Nucleation of superconductivity at a surface in a reversing magnetic field

The linearized Ginzburg–Landau operator H = −∂²/∂x² + (−i∂/∂y − A(x))² + V(x) acts in the continuum half-plane, with ∂ψ/∂x = 0 at x = 0. The field B = A′ is −0.5 for 0 < x < 1.5, −0.5 for 1.5 < x < 2.5 and 1 for x > 2.5, and A(0) = 0. V is 0.5 for 0 < x < 1.5, and otherwise 0. Enclose E, the bottom of the spectrum.

Bounds are rounded outwards (lower ones down, upper ones up), and the least values of G and the parabolas' minima are rounded down. Gaps come from the printed numbers.

Here A = −½x, −½x and x − 3.75 in turn. For ψ = e^(iky)f(x), the potential for f is (A − k)² + V, with lowest level E(k).

From above, take f = 10 + 3x − x² on 0 < x < 5, and 0 elsewhere.
x | ∫f² | ∫f′² | ∫Af² | ∫A²f²
0 to 1.5 | 3981/20 | 9/2 | −101673/1280 | 729261/17920
1.5 to 2.5 | 34103/240 | 4/3 | −16933/120 | ≈143.050
2.5 to 5 | 6625/48 | 335/6 | −9375/128 | 101875/1344
The best k is ⟨A⟩ ≈ −0.6131, with energy 0.1287 + 0.5417 − 0.3759 + 0.2077 (the last from V), so E ≤ 0.503.

At k = −0.7, for any continuous F, expanding ∫(f′ + Ff)² ≥ 0 bounds E(k) by the least of G = F′ − F² + (A + 0.7)² + V.
x | F | G | least
0 to 0.25 | −0.4x | 0.59 − 0.7x + 0.09x² | 0.420
0.25 to 0.5 | −0.03 − 0.28x | 0.7091 − 0.7168x + 0.1716x² | 0.393
0.5 to 0.75 | −0.09 − 0.16x | 0.8219 − 0.7288x + 0.2244x² | 0.401
0.75 to 1 | −0.15 − 0.08x | 0.8875 − 0.724x + 0.2436x² | 0.407
1 to 1.25 | −0.19 − 0.04x | 0.9139 − 0.7152x + 0.2484x² | 0.408
1.25 to 1.5 | −0.19 − 0.04x | 0.9139 − 0.7152x + 0.2484x² | 0.399
1.5 to 1.75 | −0.97 + 0.48x | 0.0291 + 0.2312x + 0.0196x² | 0.420
1.75 to 2 | −0.83 + 0.4x | 0.2011 − 0.036x + 0.09x² | 0.413
2 to 2.25 | −0.67 + 0.32x | 0.3611 − 0.2712x + 0.1476x² | 0.409
2.25 to 2.5 | −0.49 + 0.24x | 0.4899 − 0.4648x + 0.1924x² | 0.418
2.5 to 2.75 | −0.79 + 0.36x | 9.0384 − 5.5312x + 0.8704x² | 0.410
2.75 to 3 | −1.23 + 0.52x | 8.3096 − 4.8208x + 0.7296x² | 0.413
3 to 3.25 | −1.47 + 0.6x | 7.7416 − 4.336x + 0.64x² | 0.409
3.25 to 3.5 | −1.47 + 0.6x | 7.7416 − 4.336x + 0.64x² | 0.397
3.5 to 3.75 | −1.47 + 0.6x | 7.7416 − 4.336x + 0.64x² | 0.405
3.75 to 4 | −1.17 + 0.52x | 8.4536 − 4.8832x + 0.7296x² | 0.401
above 4 | −3.09 + x | 0.7544 + 0.08x | 1.074
The boundary term has the right sign, as F(0) = 0 ≥ 0, so E(−0.7) ≥ 0.393, against an uncertified estimate of 0.472.

Outside −3.75 ≤ k ≤ 2.5, |A − k| ≥ 2.5 for 0 ≤ x ≤ 2.5. Any zero of A − k then has 2.5 magnetic lengths of uniform field on each side. Cut out with Neumann ends, that oscillator starts above 0.98|B|, and the potential is higher everywhere else, so E(k) ≥ 0.98. In between, E(k) − k² is a minimum of functions linear in k, so it's concave and lies above its chords. Fine step potentials bound E(k) at each node:
k | E(k) ≥ | parabola below E back to the last node (rounded) | its minimum
−3.75 | 8.734 | – | –
−0.8 | 0.485 | k² + 1.7537k + 1.2480 | 0.479 at −0.88
−0.67 | 0.470 | k² + 1.3546k + 0.9287 | 0.469 at −0.68
−0.6 | 0.473 | k² + 1.3129k + 0.9007 | 0.469 at −0.656
−0.5 | 0.488 | k² + 1.2500k + 0.8630 | 0.473 at −0.6
0 | 0.752 | k² + 1.0280k + 0.7520 | 0.488 at −0.5
1.2 | 0.999 | k² − 0.9942k + 0.7520 | 0.504 at 0.50
2.5 | 0.999 | k² − 3.7000k + 3.9990 | 0.576 at 1.85
The weakest stretch, −0.67 to −0.6, gives E ≥ 0.469.

Finite elements at k = −0.657 give E ≤ 0.470910. Adding nodes where the bound is weakest, with each E(k) bounded to five places:
nodes | weakest k | lower | gap/max abs(B) | seconds
2 | −0.01 | −5.3 | 5.8 | 0.5
4 | −0.81 | 0.09 | 0.38 | 0.8
7 | −0.53 | 0.4687 | 0.0022 | 1
9 | −0.66 | 0.470846 | 6.4e-5 | 2
With 9 nodes, the parabolas stay above the unrounded upper bound outside [−0.67, −0.6], so any minimizing k lies there.

At k = −0.657, ⟨x⟩ ≈ 1.93, ⟨(A − k)²⟩ ≈ 0.163 and E″ ≈ 1.4, and the regions hold 0.3605, 0.3287 and 0.3108 of the state (uncertified). The band dips at least 0.529 below the bulk Landau level 1.